Ising model on the Cairo pentagonal lattice, with J₁, J₂, J₃ and h

The infinite Cairo pentagonal lattice has sites (0,0), (4,4) of type A and (1,−3), (−3,−1), (3,1), (−1,3) of type B, repeated with periods (8,0) and (0,8), with metric R² = x² + y². Each site has a spin σ = ±1, and H = Σ J σᵢσⱼ − Σ h σᵢ, counting each pair once, with couplings labelled by symmetry class.

class | R² | example | pairs per site
1 | 8 | (5,−1) to (3,1), B–B | 1/3
2 | 10 | (0,0) to (3,1), A–B | 4/3
3 | 20 | (3,1) to (−1,3), B–B | 4/3

Bound the ground-state energy per site, E₀, for (J₁, J₂, J₃, h) = (3, −1, 1, 1), (4, −2, 1, 3), (2, 1, 1, 1), (2, 1, −1, 1), (5, 5, 2, 17) and (6, 3, 2, 10).

With spatial averages M = ⟨σ⟩ and C = ⟨σᵢσⱼ⟩, the energy per site is E = (1/3)J₁C₁ + (4/3)J₂C₂ + (4/3)J₃C₃ − (1/3)hM_A − (2/3)hM_B. An inequality that holds in every state of a small cluster can be averaged over all the cluster's symmetry images. That makes it a linear constraint on these moments in any configuration, periodic or not. Below, a, b, c, … are the values on a cluster's sites, in order, and brackets give the classes of their pairs. Each step adds a constraint that the last optimum violates, and minimizes E again. The steps were picked from a wider search, with the final certificate known.

For (3, −1, 1, 1), E = −(1/3)M_A − (2/3)M_B + C₁ − (4/3)C₂ + (4/3)C₃. Term by term, E ≥ −14/3 at the moments (M_A, M_B, C₁, C₂, C₃) = (1, 1, −1, 1, −1).
On the pair a (5,−1), b (3,1) [types BB; in class 1], L₁ = ⟨(1−a)(1−b)⟩ = 1 − 2M_B + C₁ ≥ 0. It was −2 at the last optimum; now linear programming gives E ≥ −4 at (1, 0, −1, 1, −1).
On (0,0), (3,1) [types AB; in class 2], L₂ = ⟨(1−a)(1+b)⟩ = 1 − M_A + M_B − C₂ ≥ 0. It was −1; now E ≥ −11/3 at (0, 0, −1, 1, −1).
On the right triangle a (0,0), b (3,1), c (−1,3) [types ABB; ab, ac in class 2; bc in 3], ⟨(b+c−a)²⟩ = 3 − 4C₂ + 2C₃ ≥ 1, as the sum is odd, so L₃ = 1 − 2C₂ + C₃ ≥ 0. It was −2; now E ≥ −8/3 at (1, 0, −1, 0, −1).
On (3,1), (−1,3), (1,5) [types BBB; bc in 1; ab, ac in 3], (a+b+c)² ≥ 1 gives L₄ = 1 + C₁ + 2C₃ ≥ 0. It was −2; now E ≥ −11/6 at (1/2, 0, −1, 1/2, 0).
The certificate is E + 11/6 = (1/2)L₁ + (1/3)L₂ + (1/2)L₃ + (5/12)L₄ + (1/12)(1 + C₁), in which no term is negative. From above, a search of periodic cells suggests σ = −1 only at (−3,−1), (3,1), (7,3), (4,4), (1,5), with periods (8,8), (8,−8) (12-site cell). Per cell 4 of 4, 4 of 16 and 8 of 16 pairs are antiparallel, which matches the optimum, so E₀ = −11/6.
Relative to the ordering energy (a uniformly random configuration’s energy minus this one’s), 11/6, the gap went 155%, 118%, 100%, 45%, 0, and dropping one constraint reopens it to 45% (L₁), 9.1% (L₂), 45% (L₃) or 45% (L₄). For general couplings the multipliers are h/2 on L₁, h/3 on L₂, (−4J₂ − h)/6 on L₃, (4J₂ + 8J₃ + h)/12 on L₄ and (4J₁ − 4J₂ − 8J₃ − 7h)/12 on (1 + C₁). Varying h alone, the proof holds for 0 ≤ h ≤ 8/7. Above 8/7 the structure is beaten by σ = −1 only where y ≡ 1 mod 6 (18-site cell), with moments (1, 1/3, −1/3, 1/3, −1/3).

For (4, −2, 1, 3), E = −M_A − 2M_B + (4/3)C₁ − (8/3)C₂ + (4/3)C₃. With L₁ to L₄, E ≥ −31/9 at (1, 1/3, −1/3, 1/3, −1/3).
The certificate is E + 31/9 = (11/9)L₁ + (4/9)L₂ + (10/9)L₃ + (1/9)L₄ + (5/9)(1 − M_A). Take σ = −1 only where y ≡ 1 mod 6 (18-site cell). Per cell 4 of 6, 8 of 24 and 16 of 24 pairs are antiparallel, which matches the optimum, so E₀ = −31/9.
Relative to the ordering energy, 31/9, dropping one constraint reopens the gap to 65% (L₁), 6.5% (L₂), 65% (L₃) or 6.5% (L₄). As C₃ = −1/3 − (1/3)L₁ − (2/3)L₂ + (1/3)L₃ + (1/3)L₄ + (2/3)(1 − M_A), any configuration within ε of E₀ has −1/3 − (3/2)ε ≤ C₃ ≤ −1/3 + 3ε.

For (2, 1, 1, 1), E = −(1/3)M_A − (2/3)M_B + (2/3)C₁ + (4/3)C₂ + (4/3)C₃. With L₁ to L₄, E ≥ −3 at (1, 1, 1, −1, −1).
On the sites of L₂, L₅ = ⟨(1−a)(1−b)⟩ = 1 − M_A − M_B + C₂ ≥ 0. It was −2; now E ≥ −7/3 at (−1, 1, 1, −1, −1).
On the sites of L₃, (a+b+c)² ≥ 1 gives L₆ = 1 + 2C₂ + C₃ ≥ 0. It was −2; now E ≥ −3/2 at (1/2, 0, −1, −1/2, 0).
The certificate is E + 3/2 = (1/6)L₁ + (5/12)L₄ + (1/3)L₅ + (1/2)L₆ + (1/12)(1 + C₁). Take σ = −1 only at (5,−1), (0,0), (−5,1), (7,3), (1,5), with periods (8,8), (8,−8) (12-site cell). Per cell 4 of 4, 12 of 16 and 8 of 16 pairs are antiparallel, which matches the optimum, so E₀ = −3/2.
Relative to the ordering energy, 3/2, the gap went 100%, 56%, 0, and dropping one constraint reopens it to 22% (L₁), 56% (L₄), 11% (L₅) or 56% (L₆). The simpler choice of σ = −1 only where x − y ≡ 2 mod 4 (6-site cell) has moments (1, 0, 1, 0, −1), so the certificate's nonzero terms are L₁ = 2 and 1 + C₁ = 2, and it lies (1/6)·2 + (1/12)·2 = 1/2 above the lower bound.

For (2, 1, −1, 1), E = −(1/3)M_A − (2/3)M_B + (2/3)C₁ + (4/3)C₂ − (4/3)C₃. With L₁ to L₆, E ≥ −10/3 at (0, 0, −1, −1, 1).
On the sites of L₄, (b+c−a)² ≥ 1 gives L₇ = 1 + C₁ − 2C₃ ≥ 0. It was −2; now E ≥ −7/3 at (−1, 1, 1, −1, 1).
The certificate is E + 7/3 = (1/6)L₁ + (1/3)L₅ + (1/2)L₇ + (1 + C₂) + (1/3)(1 − C₃). Take σ = −1 on type A and σ = +1 on type B. Per cell 0 of 2, 8 of 8 and 0 of 8 pairs are antiparallel, which matches the optimum, so E₀ = −7/3.
Relative to the ordering energy, 7/3, the gap went 43%, 0, and dropping one constraint reopens it to 29% (L₅) or 43% (L₇). Dropping just L₁ costs nothing. For general couplings the multipliers are h/6 on L₁, h/3 on L₅, (2J₁ − h)/6 on L₇, (4J₂ − h)/3 on (1 + C₂) and (h − 2J₁ − 4J₃)/3 on (1 − C₃). Varying h alone, the proof holds for 0 ≤ h ≤ 4. Above 4 the structure is beaten by σ = +1 everywhere, with moments (1, 1, 1, 1, 1).

For (5, 5, 2, 17), E = −(17/3)M_A − (34/3)M_B + (5/3)C₁ + (20/3)C₂ + (8/3)C₃. With L₁ to L₇, E ≥ −37/3 at (0, 1, 1, 0, −1).
On (3,1), (−1,3) [types BB; in class 3], L₈ = ⟨(1−a)(1−b)⟩ = 1 − 2M_B + C₃ ≥ 0. It was −2; now E ≥ −28/3 at (1/3, 1/3, −1/3, −1/3, −1/3).
On a (5,−1), b (0,0), c (3,1), d (−1,3), e (1,5) [types BABBB], add these lines, whose means follow the arrows:
  −3b → −3M_A
  −3(c + d + e) → −9M_B
  3de → 3C₁
  4bd + 3bc → 7C₂
  3(cd + ce) → 6C₃
  2be − 2ab → 0, in a further class 4, with R² = 26
  ae − ad → 0, in a further class 7, with R² = 52
Over 2⁵ states the least sum is −8, so L₉ = 8 − 3M_A − 9M_B + 3C₁ + 7C₂ + 6C₃ ≥ 0. It was −4/3; now E ≥ −9 at (2/3, 1/3, −1/3, 0, −1/3).
The certificate is E + 9 = (11/12)L₁ + (59/12)L₅ + (7/6)L₈ + (1/4)L₉. Take σ = −1 only where x + y ≡ 0, 6, 10 mod 16 (12-site cell). Per cell 2 of 4, 12 of 16 and 8 of 16 pairs are antiparallel, and the moments are (0, 1/2, 0, −1/2, 0), so E₀ = −9.
Relative to the ordering energy, 9, the gap went 37%, 3.7%, 0, and dropping one constraint reopens it to 10% (L₁), 94% (L₅), 19% (L₈) or 3.7% (L₉). The simpler choice of σ = −1 on type A and σ = +1 on type B has moments (−1, 1, 1, −1, 1), so the certificate's nonzero term is L₉ = 4, and it lies (1/4)·4 = 1 above the lower bound.

For (6, 3, 2, 10), E = −(10/3)M_A − (20/3)M_B + 2C₁ + 4C₂ + (8/3)C₃. With L₁ to L₉, E ≥ −6 at (2/3, 1/3, −1/3, 0, −1/3).
On a (1,−3), b (−3,−1), c (0,0), d (−5,1), e (3,1), f (−1,3), g (1,5) [types BBABBBB], add:
  −2c → −2M_A
  −(a + b + d + g) − 2(e + f) → −8M_B
  bd + fg → 2C₁
  ac + bc + ce + cf → 4C₂
  2df + ae + bf + ef + eg → 6C₃
  dg − ad → 0, in class 7
Over 2⁷ states the least sum is −6, so L₁₀ = 3 − M_A − 4M_B + C₁ + 2C₂ + 3C₃ ≥ 0. It was −1/3; now E ≥ −88/15 at (3/5, 1/5, −3/5, −1/5, −1/5).
The certificate is E + 88/15 = (13/15)L₁ + (8/15)L₄ + (41/15)L₅ + (1/15)L₉ + (2/5)L₁₀. Take σ = −1 only where 4x + 3y ≡ 0, 3, 9, 17, 19, 20, 21, 23, 31, 37 mod 40 (30-site cell). Per cell 8 of 10, 24 of 40 and 24 of 40 pairs are antiparallel, which matches the optimum, so E₀ = −88/15.
Relative to the ordering energy, 88/15, the gap went 2.3%, 0, and dropping one constraint reopens it to 14% (L₁), 6.1% (L₄), 40% (L₅), 0.65% (L₉) or 2.3% (L₁₀). For general couplings the multipliers are (6J₁ − 12J₂ − 12J₃ + 5h)/30 on L₁, (3J₁ − 6J₂ + 4J₃)/15 on L₄, (2J₁ − 24J₂ − 4J₃ + 15h)/30 on L₅, (2J₁ + 16J₂ − 4J₃ − 5h)/30 on L₉ and (8J₃ + 5h − 4J₁ − 12J₂)/15 on L₁₀. Varying h alone, the proof holds for 44/5 ≤ h ≤ 52/5. Below 44/5 the structure is beaten by σ = −1 only at (5,−1), (0,0), (−5,1), (7,3), (1,5), with periods (8,8), (8,−8) (12-site cell), with moments (1/2, 0, −1, −1/2, 0). Above 52/5 it is beaten by σ = −1 only where y ≡ 1 mod 6 (18-site cell), with moments (1, 1/3, −1/3, 1/3, −1/3).

The searches whose results were kept took 0.6 s.